A four-state model of the dipole moment μ_z of cyanogen iodide, bounded by hand

Cyanogen iodide, ICN, is linear, in the order I–C–N along z. It has I–C = 2.01 Å and C–N = 1.16 Å. Take the Coulomb Hamiltonian Ĥ of 8 electrons (30 more are frozen) in 8 orbitals: 3π⁴ 4π⁴ of Hartree–Fock (RHF) in def2-TZVP (whose core potential replaces a further 28 electrons, not counted in the labels), and the span of their 4 most occupied MP2 natural virtuals. A is the dipole moment μ_z, Σqz over all charges q, about the centre of nuclear charge (in D).

Keep only the RHF determinant Φ and the normalized parts 3π² → 5π² of ĤΦ, 4π → 5π of AΦ and 3π 4π → 5π² of ĤΦ. In that order, rounding defines a finite model. With rows separated by semicolons, the energy above Φ's, in 0.01 Eh, is
H = [0, 25, 0, 18; 25, 136, 6, −1; 0, 6, 58, 3; 18, −1, 3, 138],
and A = −3.938 + 0.1B, with
B = [0, 0, 59, 0; 0, −33, 0, 71; 59, 0, −89, 28; 0, 71, 28, −105].
Enclose ⟨B⟩ in the lowest eigenvector ψ of H, whose eigenvalue is E₀. Bounds are rounded outwards.

The bounds on s² and 2sΔ, and the second proof's energy U, are rounded up before they are used. Widths and the percentage come from the printed numbers.

Without its first row and column, H has Gershgorin discs that start at 136 − 6 − 1 = 129, 58 − 6 − 3 = 49 and 138 − 1 − 3 = 134. By interlacing, its second eigenvalue is at least β = 49. The discs of B give −204 ≤ B ≤ 59. A trial vector with mean energy U and variance σ² is within an angle of ψ whose sine s obeys s² ≤ σ²/(σ² + (β − U)²). If B has mean b and variance Δ² in it, splitting ψ along and across it gives b − 2sΔ − s²(b + 204) ≤ ⟨B⟩ ≤ b + 2sΔ + s²(59 − b).

Φ itself has U = b = 0, σ² = 25² + 18² = 949 and Δ² = 59² = 3481. So s² ≤ 949/(949 + 49²) ≈ 0.284, 2sΔ ≤ 62.9, and ⟨B⟩ lies in [−121, 80].

First-order perturbation theory gives (1, −25/136, 0/58, −18/138), and 20 times that rounds to v = (20, −4, 0, −3). Then v·v = 425, Hv = (−154, −41, −33, −50) and Bv = (0, −81, 1096, 31), so U = −2766/425 ≈ −6.5082, σ² = 28986/425 − U² ≈ 25.845, b = 231/425 ≈ 0.544 and Δ² = 1208738/425 − b² ≈ 2844. So s² ≤ 25.845/(25.845 + 55.508²) ≈ 0.00832, 2sΔ ≤ 9.73, and ⟨B⟩ lies in [−11, 11].

Correcting each entry but the first by its residual over H_ii − U gives (20, −4 + 67/142.5, 33/64.5, −3 + 69.5/144.5), and 5 times that rounds to v = (100, −18, 3, −13). Then v·v = 10502, Hv = (−684, 83, 27, 33) and Bv = (177, −329, 5269, 171), so U = −70242/10502 ≈ −6.688440, σ² = 476563/10502 − U² ≈ 0.64308, b = 37206/10502 ≈ 3.543 and Δ² = 27931172/10502 − b² ≈ 2647. So s² ≤ 0.64308/(0.64308 + 55.688²) ≈ 0.000208, 2sΔ ≤ 1.49, and ⟨B⟩ lies in [2.0, 5.1].

A second proof needs no gap. If H + λB − L is positive, its mean in ψ gives λ⟨B⟩ ≥ L − E₀ ≥ L − U, with U = −6.6884 from the last v. Each L is just under the lowest eigenvalue of H + λB, found numerically, at the best of 12 round λ of each sign. For λ = 0.01 and L = −6.6718 that matrix is [6.6718, 25, 0.59, 18; 25, 142.3418, 6, −0.29; 0.59, 6, 63.7818, 3.28; 18, −0.29, 3.28, 143.6218]. Eliminating from the last row up, exactly but shown rounded, leaves [4.41588, 25.03635, 0.17892; 25.03635, 142.34121, 6.00662; 0.17892, 6.00662, 63.70689], then [4.41537, 25.01948; 25.01948, 141.77488], and finally 4.41537 − 25.01948²/141.77488 ≈ 0.0001. All pivots are positive, so ⟨B⟩ ≥ (−6.6718 + 6.6884)/0.01 = 1.66.

For λ = −0.01 and L = −6.7269 that matrix is [6.7269, 25, −0.59, 18; 25, 143.0569, 6, −1.71; −0.59, 6, 65.6169, 2.72; 18, −1.71, 2.72, 145.7769]. Eliminating from the last row up, exactly but shown rounded, leaves [4.50433, 25.21114, −0.92586; 25.21114, 143.03684, 6.03191; −0.92586, 6.03191, 65.56615], then [4.49125, 25.29632; 25.29632, 142.48192], and finally 4.49125 − 25.29632²/142.48192 ≈ 0.0001. All pivots are positive, so ⟨B⟩ ≤ (−6.7269 + 6.6884)/(−0.01) = 3.85.

The second proof's interval is 1.4 times narrower than the first proof's best. Together they put ⟨B⟩ in [2, 3.85], and this model's ⟨A⟩ in [−3.738, −3.553] D. Diagonalization (uncertified) gives E₀ = −6.6950, a second eigenvalue of 57.5 against β = 49, and ⟨B⟩ = 2.760, of whose size the width is 67%. With all ¹A₁ states of these orbitals, ⟨A⟩ would be −3.75; the bounds cover neither the truncation nor the rounding.